Bottom of the lowest band, from local energies, in an orthorhombic lattice with space group P222

A particle in the infinite continuum has H = −∇² + V, where

V = −1.5 C₁ − 0.6 C₂ − 0.6 C₃ + 0.8 C₄
C₁ = cos x
C₂ = cos y
C₃ = cos z
C₄ = sin x sin y sin z

The coordinates are the phases bᵢ·r of the cell's reciprocal basis, so ∇² = ∂x² + 1.5∂y² + 2∂z², with energies in units of ħ²b₁²/2m. Reciprocal vectors G = (h, j, l) have integer entries, and |G|² = h² + 1.5j² + 2l². Bound the least energy E₀, which is measured from V's mean.

Bounds are rounded outwards (lower ones down, upper ones up). Percentages come from the printed numbers.

Term by term V ≥ −(1.5×1 + 0.6×1 + 0.6×1 + 0.8×1) = −3.5, and subdividing the cell proves V ≥ v = −2.71. To improve on E₀ ≥ −2.71, write H = (∇ + ∇S)†·(∇ + ∇S) + ε, with S real and periodic. Here ε = V + ∇²S − |∇S|² is the local energy of exp(−S). The first term is nonnegative and annihilates exp(−S), so min ε ≤ E₀ ≤ max ε (Barta).

Build S from C₁, C₂, C₃ and C₄. Each symmetrized wave C below has −∇²C = tC, so its coefficient in ∇Cᵢ·∇Cⱼ is that in CᵢCⱼ times (tᵢ + tⱼ − t)/2.

wave | t | size at most
C₁ | 1 | 1
C₂ | 1.5 | 1
C₃ | 2 | 1
C₄ | 4.5 | 1
C₅ = cos x cos y | 2.5 | 1
C₆ = cos x cos z | 3 | 1
C₇ = cos y cos z | 3.5 | 1
C₈ = cos 2x | 4 | 1
C₉ = cos 2y | 6 | 1
C₁₀ = sin 2x sin y sin z | 7.5 | 1
C₁₁ = cos 2z | 8 | 1
C₁₂ = sin x sin 2y sin z | 9 | 1
C₁₃ = cos 2x cos 2y | 10 | 1
C₁₄ = sin x sin y sin 2z | 10.5 | 1
C₁₅ = cos 2x cos 2z | 12 | 1
C₁₆ = cos 2y cos 2z | 14 | 1
C₁₇ = cos 2x cos 2y cos 2z | 18 | 1

C₁² = 1/2 + (1/2) C₈, so |∇C₁|² = 1/2 − (1/2) C₈
C₁C₂ = C₅, so ∇C₁·∇C₂ = 0
C₁C₃ = C₆, so ∇C₁·∇C₃ = 0
C₁C₄ = (1/2) C₁₀, so ∇C₁·∇C₄ = −(1/2) C₁₀
C₂² = 1/2 + (1/2) C₉, so |∇C₂|² = 3/4 − (3/4) C₉
C₂C₃ = C₇, so ∇C₂·∇C₃ = 0
C₂C₄ = (1/2) C₁₂, so ∇C₂·∇C₄ = −(3/4) C₁₂
C₃² = 1/2 + (1/2) C₁₁, so |∇C₃|² = 1 − C₁₁
C₃C₄ = (1/2) C₁₄, so ∇C₃·∇C₄ = −C₁₄
C₄² = 1/8 − (1/8) C₈ − (1/8) C₉ − (1/8) C₁₁ + (1/8) C₁₃ + (1/8) C₁₅ + (1/8) C₁₆ − (1/8) C₁₇, so |∇C₄|² = 9/16 − (5/16) C₈ − (3/16) C₉ − (1/16) C₁₁ − (1/16) C₁₃ − (3/16) C₁₅ − (5/16) C₁₆ + (9/16) C₁₇

For S = s₁C₁ + s₂C₂ + s₃C₃ + s₄C₄, ε has mean −0.5 s₁² − 0.75 s₂² − s₃² − 0.5625 s₄², and its terms include C₁ times −1.5 − s₁, C₂ times −0.6 − 1.5 s₂, C₃ times −0.6 − 2 s₃ and C₄ times 0.8 − 4.5 s₄.

The coefficients −1.5, −0.4, −0.3 and 8/45 would make ∇²S cancel V. Tuned for a term-by-term estimate, S = −0.41 C₁ − 0.4 C₂ − 0.3 C₃ + 0.18 C₄ gives
ε = −0.312275 − 1.09 C₁ − 0.01 C₄ + 0.094175 C₈ + 0.126075 C₉ − 0.0738 C₁₀ + 0.092025 C₁₁ − 0.108 C₁₂ + 0.002025 C₁₃ − 0.108 C₁₄ + 0.006075 C₁₅ + 0.010125 C₁₆ − 0.018225 C₁₇.
The waves add up to at most 1.7386 in size, so E₀ ≥ −2.051.

Tuned for the true minimum, S = −0.72 C₁ − 0.31 C₂ − 0.25 C₃ + 0.13 C₄ gives
ε = −0.40328125 − 0.78 C₁ − 0.135 C₂ − 0.1 C₃ + 0.215 C₄ + 0.26448125 C₈ + 0.07524375 C₉ − 0.0936 C₁₀ + 0.06355625 C₁₁ − 0.06045 C₁₂ + 0.00105625 C₁₃ − 0.065 C₁₄ + 0.00316875 C₁₅ + 0.00528125 C₁₆ − 0.00950625 C₁₇.
Subdivision proves −1.169 ≤ ε ≤ 1.02 everywhere.

Since min ε is concave in S, it can be maximized numerically, and then proved by subdivision. The listed waves join S in order of their terms' sizes in the last ε above. The shortfall is measured from the upper end of −0.9182 ≤ E₀ ≤ −0.9181, which Ritz's method and a Schur complement give in 496 fully symmetric functions (the ground state is positive, so it has that symmetry).

waves in S | rounded coefficients of C₁, C₂, C₃, C₄ | E₀ ≥ | relative shortfall | time
C₁, C₂, C₃ and C₄ | −0.71, −0.30, −0.24, 0.13 | −1.163 | 27% | 0.1 s
+ C₈, C₁₀ | −0.93, −0.30, −0.24, 0.14 | −1.084 | 18% | 0.2 s
+ C₉, C₁₁, C₁₄ | −0.93, −0.36, −0.28, 0.15 | −0.997 | 8.6% | 0.4 s
+ C₅, C₆, C₇, C₁₂, C₁₃, C₁₅, C₁₆, C₁₇ | −0.94, −0.36, −0.28, 0.16 | −0.974 | 6.1% | 1.1 s
+ 17 more from the previous row's ε | −1.1, −0.38, −0.29, 0.17 | −0.930 | 1.3% | 1.1 s

The dual of the first row minimizes the energy over densities subject only to the uncertainty relation ⟨−∇²⟩ ≥ (1/4) ⟨C₁⟩²/⟨1/2 − (1/2) C₈⟩ and those for other mixtures of C₁, C₂, C₃ and C₄. These means are uncertified:

mean of | relaxed density | ground state
C₁ | 0.70 | 0.70
C₂ | 0.46 | 0.35
C₃ | 0.40 | 0.28
C₄ | −0.073 | −0.026
−∇² | 0.47 | 0.52

Second-order perturbation theory gives −1.5²×(1/2)/1 − 0.6²×(1/2)/1.5 − 0.6²×(1/2)/2 − 0.8²×(1/8)/4.5 ≈ −1.353, which is provably too low, by about 47% of |E₀|.